A lower bound worked in full for the borylmethyl radical (H₂BCH₂), (3e, 4o)

The model geometry is planar C2v, with these bond lengths in Å: B–C 1.54; C–H1, C–H2 1.09; B–H3, B–H4 1.20. Angles: H1–C–B 123°, H3–B–C 120°. H is the Coulomb Hamiltonian of 3 electrons in the 4 natural orbitals of a ²B₁ CASSCF/cc-pVDZ solution, with 6 inner orbitals (4 a₁, 2 b₂) kept full.

Orbitals (C2v labels; main atomic weights):
1 (a₁): σ(B–C); C 2p 40%, B 2p 31%
2 (b₁): π(B–C); C 2p 79%, B 2p 20%
3 (a₁): σ*(B–C); B 2p 32%, B 2s 24%, C 2p 20%
4 (b₁): π*(B–C); B 2p 60%, C 2p 19%, non-valence 21%

With E_pq = Σ_σ a†_pσ a_qσ, and leaving out the constant energy of the nuclei and inner orbitals, H = Σ h_pq E_pq + ½ Σ (pq|rs)(E_pq E_rs − δ_qr E_ps). The integrals below, rounded to whole millihartrees (mEh), define this finite model, whose lower bounds say nothing about the continuum. Those not related to them by permutation symmetry are zero.
h₁₁ = −1741, h₂₂ = −1298, h₃₃ = −779, h₄₄ = −880, h₁₃ = −146, h₂₄ = −147
(11|11) = 661, (22|22) = 473, (33|33) = 648, (44|44) = 479, (11|22) = 478, (11|33) = 631, (11|44) = 488, (22|33) = 474, (22|44) = 443, (33|44) = 510
(12|12) = 53, (13|13) = 144, (14|14) = 23, (23|23) = 27, (24|24) = 113, (34|34) = 54
(11|13) = 69, (11|24) = 76, (12|14) = 7, (12|23) = 15, (12|34) = 47, (13|22) = 84, (13|24) = 100, (13|33) = 62, (13|44) = 40, (14|23) = 24, (14|34) = 2, (22|24) = 110, (23|34) = 10, (24|33) = 77, (24|44) = 68

Enclose its lowest doublet energy E by a trial state and a certificate short enough to check.

Energy bounds are rounded outwards (lower ones down, upper ones up), and floors on eigenvalues and the certificate's constant are rounded down. Gaps come from the printed energies.

The determinant Φ with occupations |2100⟩ has E₀ = 2h₁₁ + h₂₂ + (11|11) + 2(11|22) − (12|12) = −3216. These orthogonal functions have its spin:
E₃₁²Φ/2, with coupling to Φ (13|13) = 144, lies −2h₁₁ + 2h₃₃ − (11|11) + (33|33) − 2(11|22) + 2(22|33) + (12|12) − (23|23) = 1929 above it
E₃₁E₄₂Φ, with squared norm 2 and coupling to Φ 2(13|24) − (14|23) = 176
E₄₁²Φ/2, with coupling to Φ (14|14) = 23
On Φ and these, H − E₀ has the lower triangle [0; 144, 1929; 176, 153, 3101; 23, 54, −71, 1410]. The coefficients 1, −0.07, −0.05, −0.02 give E ≤ −3216 − 19.8312/1.0103 ≤ −3235.62. Full CI, which is numerically exact, gives E ≤ −3236.901, so the correlation energy E₀ − E is 20.901 mEh.

On 3 electrons, H is a sum over pairs of K = (h + h′)/2 + v, where h and h′ act on the pair's two electrons and v is their repulsion. A doublet has on average 1.5 singlet and 1.5 triplet pairs. Each costs at least K's lowest eigenvalue for its spin (the D condition). The normalized pair 11 has 2×(−1741)/2 + 661 = −1080.0, and 12 has (−1741 − 1298)/2 + 478 ± 53. Here are K's blocks, as rounded lower triangles, each with a floor on its eigenvalues that was proved by exact elimination.
Singlet 11, 13, 22, 24, 33, 44: [−1080.0; −5.7, −485.0; 53.0, 21.2, −825.0; 9.9, 71.0, 51.6, −533.0; 144.0, −15.6, 27.0, 14.1, −131.0; 23.0, 2.8, 113.0, −7.8, 54.0, −401.0] ≥ −1109.8
Singlet 12, 14, 23, 34: [−988.5; 9.5, −799.5; 26.0, 147.0, −537.5; 124.0, −31.0, 13.5, −265.5] ≥ −1010.7
Triplet 12, 14, 23, 34: [−1094.5; −4.5, −845.5; 4.0, −53.0, −591.5; 76.0, −35.0, 6.5, −373.5] ≥ −1102.5
Triplet 13, 24: [−773.0; 23.0, −759.0] ≥ −790.1
So E ≥ −1.5×1109.8 − 1.5×1102.5 ≥ −3318.5, a gap of 390% of the correlation energy.

Holes give the Q condition. The full shell has the Fock elements F₁₁ = −1741 + 661 + 2×478 − 53 + 2×631 − 144 + 2×488 − 23 = 1894, F₂₂ = −1298 + 473 + 2×478 − 53 + 2×474 − 27 + 2×443 − 113 = 1772, F₃₃ = −779 + 648 + 2×631 − 144 + 2×474 − 27 + 2×510 − 54 = 2874, F₄₄ = −880 + 479 + 2×488 − 23 + 2×443 − 113 + 2×510 − 54 = 2291, F₁₃ = 216 and F₂₄ = 320, and the energy tr(h + F) = 4133. Its 5 holes have −F for h and the same repulsion, and form 4 singlet and 6 triplet pairs.
Singlet 11, 13, 22, 24, 33, 44: [−286.0; 21.2, −417.0; 53.0, 21.2, −413.0; 9.9, 71.0, 42.4, −459.8; 144.0, 11.3, 27.0, 14.1, −789.0; 23.0, 2.8, 113.0, −17.0, 54.0, −666.5] ≥ −841.5
Singlet 12, 14, 23, 34: [−385.5; 3.0, −535.3; 45.0, 147.0, −660.5; 124.0, −12.0, 7.0, −727.3] ≥ −768.3
Triplet 12, 14, 23, 34: [−491.5; −11.0, −581.3; −15.0, −53.0, −714.5; 76.0, −16.0, 13.0, −835.3] ≥ −853.4
Triplet 13, 24: [−705.0; 23.0, −685.8] ≥ −720.4
So E ≥ 4133 − 4×841.5 − 6×853.4 = −4353.4, a gap of 5342%.

Subtracting squares first does better. Let γ_pq = ⟨E_pq⟩ and Γ_pq,rs = Σ_στ ⟨a†_pσ a†_qτ a_sτ a_rσ⟩ = Γ_qp,sr = Γ_rs,pq in a real state, so that ⟨H⟩ = Σ h_pq γ_pq + ½ Σ (pr|qs) Γ_pq,rs. ‖B‖² is ⟨B†B⟩ summed over any spin components, P†_pq = a†_p↑a†_q↓ + a†_q↑a†_p↓ (one term if p = q), and σ_pq = a†_p σ a_q with Pauli's matrices.
s₁ = ‖E₁₂ + 0.55E₃₄ + 0.1E₁₄ + 0.05E₃₂‖² = 1.0025γ₂₂ + 0.3125γ₄₄ + 0.255γ₂₄ + Γ₁₂,₂₁ + 0.01Γ₁₄,₄₁ + 0.0025Γ₂₃,₃₂ + 0.3025Γ₃₄,₄₃ + 0.1Γ₁₂,₂₃ + 0.2Γ₁₂,₄₁ + 0.01Γ₁₂,₄₃ + 1.1Γ₁₄,₂₃ + 0.11Γ₁₄,₄₃ + 0.055Γ₂₃,₃₄
s₂ = ‖E₁₃ + 0.41E₂₄ + 0.1E₃₁ + 0.1E₄₂‖² = 0.01γ₁₁ + 0.01γ₂₂ + γ₃₃ + 0.1681γ₄₄ + 1.01Γ₁₃,₃₁ + 0.1781Γ₂₄,₄₂ + 0.2Γ₁₁,₃₃ + 0.282Γ₁₂,₃₄ + 0.84Γ₁₄,₃₂ + 0.082Γ₂₂,₄₄
s₃ = ‖P†₁₁ + 0.24P†₂₂ + 0.08P†₃₃ − 0.04P†₁₃‖² = 1.0672 − 1.0016γ₁₁ − 0.0576γ₂₂ − 0.008γ₃₃ + 0.0864γ₁₃ + 0.5Γ₁₁,₁₁ + 0.0016Γ₁₃,₁₃ + 0.0016Γ₁₃,₃₁ + 0.0288Γ₂₂,₂₂ + 0.0032Γ₃₃,₃₃ − 0.08Γ₁₁,₁₃ + 0.24Γ₁₁,₂₂ + 0.08Γ₁₁,₃₃ − 0.0192Γ₁₃,₂₂ − 0.0064Γ₁₃,₃₃ + 0.0192Γ₂₂,₃₃
s₄ = ‖σ₁₄ − 0.07σ₃₂ − 0.02σ₂₁ − 0.02σ₄₁‖² = 0.0024γ₁₁ + 0.0147γ₂₂ + 3γ₄₄ − 0.0008Γ₁₂,₁₂ − 0.0004Γ₁₂,₂₁ − 2.0008Γ₁₄,₁₄ − 1.0004Γ₁₄,₄₁ − 0.0098Γ₂₃,₂₃ − 0.0049Γ₂₃,₃₂ + 0.12Γ₁₁,₂₄ + 0.12Γ₁₁,₄₄ − 0.0016Γ₁₂,₁₄ + 0.28Γ₁₂,₃₄ − 0.0008Γ₁₂,₄₁ + 0.14Γ₁₂,₄₃ − 0.0084Γ₁₃,₂₂ − 0.0056Γ₁₃,₂₄ − 0.0028Γ₁₃,₄₂

In ⟨H⟩ − 128.7s₁ − 445.6s₂ − 198s₃ − 85.7s₄, these coefficients change:
constant: −1.0672×198 ≥ −211.31
γ₁₁: −1741 − 0.01×445.6 + 1.0016×198 − 0.0024×85.7 ≈ −1547.34
γ₂₂: −1298 − 1.0025×128.7 − 0.01×445.6 + 0.0576×198 − 0.0147×85.7 ≈ −1421.33
γ₃₃: −779 − 445.6 + 0.008×198 ≈ −1223.02
γ₄₄: −880 − 0.3125×128.7 − 0.1681×445.6 − 3×85.7 ≈ −1252.22
γ₁₃: −292 − 0.0864×198 ≈ −309.11
γ₂₄: −294 − 0.255×128.7 ≈ −326.82
Γ₁₁,₁₁: 330.5 − 0.5×198 = 231.5
Γ₁₂,₁₂: 478 + 0.0008×85.7 ≈ 478.07
Γ₁₂,₂₁: 53 − 128.7 + 0.0004×85.7 ≈ −75.67
Γ₁₃,₁₃: 631 − 0.0016×198 ≈ 630.68
Γ₁₃,₃₁: 144 − 1.01×445.6 − 0.0016×198 ≈ −306.37
Γ₁₄,₁₄: 488 + 2.0008×85.7 ≈ 659.47
Γ₁₄,₄₁: 23 − 0.01×128.7 + 1.0004×85.7 ≈ 107.45
Γ₂₂,₂₂: 236.5 − 0.0288×198 ≈ 230.8
Γ₂₃,₂₃: 474 + 0.0098×85.7 ≈ 474.84
Γ₂₃,₃₂: 27 − 0.0025×128.7 + 0.0049×85.7 ≈ 27.1
Γ₂₄,₄₂: 113 − 0.1781×445.6 ≈ 33.64
Γ₃₃,₃₃: 324 − 0.0032×198 ≈ 323.37
Γ₃₄,₄₃: 54 − 0.3025×128.7 ≈ 15.07
Γ₁₁,₁₃: 138 + 0.08×198 = 153.84
Γ₁₁,₂₂: 53 − 0.24×198 = 5.48
Γ₁₁,₂₄: 14 − 0.12×85.7 ≈ 3.72
Γ₁₁,₃₃: 144 − 0.2×445.6 − 0.08×198 = 39.04
Γ₁₁,₄₄: 23 − 0.12×85.7 ≈ 12.72
Γ₁₂,₁₄: 152 + 0.0016×85.7 ≈ 152.14
Γ₁₂,₂₃: 30 − 0.1×128.7 = 17.13
Γ₁₂,₃₄: 200 − 0.282×445.6 − 0.28×85.7 ≈ 50.34
Γ₁₂,₄₁: 14 − 0.2×128.7 + 0.0008×85.7 ≈ −11.67
Γ₁₂,₄₃: 48 − 0.01×128.7 − 0.14×85.7 ≈ 34.72
Γ₁₃,₂₂: 30 + 0.0192×198 + 0.0084×85.7 ≈ 34.52
Γ₁₃,₂₄: 94 + 0.0056×85.7 ≈ 94.48
Γ₁₃,₃₃: 124 + 0.0064×198 ≈ 125.27
Γ₁₃,₄₂: 48 + 0.0028×85.7 ≈ 48.24
Γ₁₄,₂₃: 94 − 1.1×128.7 = −47.57
Γ₁₄,₃₂: 200 − 0.84×445.6 ≈ −174.3
Γ₁₄,₄₃: 4 − 0.11×128.7 ≈ −10.16
Γ₂₂,₃₃: 27 − 0.0192×198 ≈ 23.2
Γ₂₂,₄₄: 113 − 0.082×445.6 ≈ 76.46
Γ₂₃,₃₄: 20 − 0.055×128.7 ≈ 12.92
Sharing each, unrounded, among its equal moments gives new integrals, and a new K.
Singlet 11, 13, 22, 24, 33, 44: [−1084.34; −0.50, −1060.87; 5.48, 24.41, −959.74; 2.63, 71.36, 40.02, −860.14; 39.04, −20.71, 23.20, 14.14, −576.28; 12.72, 2.83, 76.46, −19.38, 54.00, −773.22] ≥ −1087.62
Singlet 12, 14, 23, 34: [−1081.94; −11.47, −632.87; 15.29, −110.94, −820.24; 42.53, −42.36, 1.76, −712.55] ≥ −1087.62
Triplet 12, 14, 23, 34: [−930.60; 0.20, −847.76; 1.84, 63.37, −874.43; 7.81, −32.20, 11.17, −742.69] ≥ −930.97
Triplet 13, 24: [−448.12; 23.12, −927.42] ≥ −928.54
So E ≥ −211.31 − 1.5×1087.62 − 1.5×930.97 ≥ −3239.20, a gap of 11%, and with the short trial state −3239.20 ≤ E ≤ −3235.62.

What each square buys, with the weights optimized afresh each time:
square | E ≥ with those up to it | E ≥ with all but it
s₁ | −3270.9 | −3302.5
s₂ | −3255.9 | −3260.6
s₃ | −3239.9 | −3255.9
s₄ | −3239.2 | −3239.9

A semidefinite program over all squares of aa, a†a† and a†a (DQG) certifies −3238.650 (a gap of 8.4%, in 0.02 s). Adding T1 and T2′, the sums of two squares of cubic operators whose three-electron terms cancel, gives −3236.908 (a gap of 0.033%, in 0.05 s).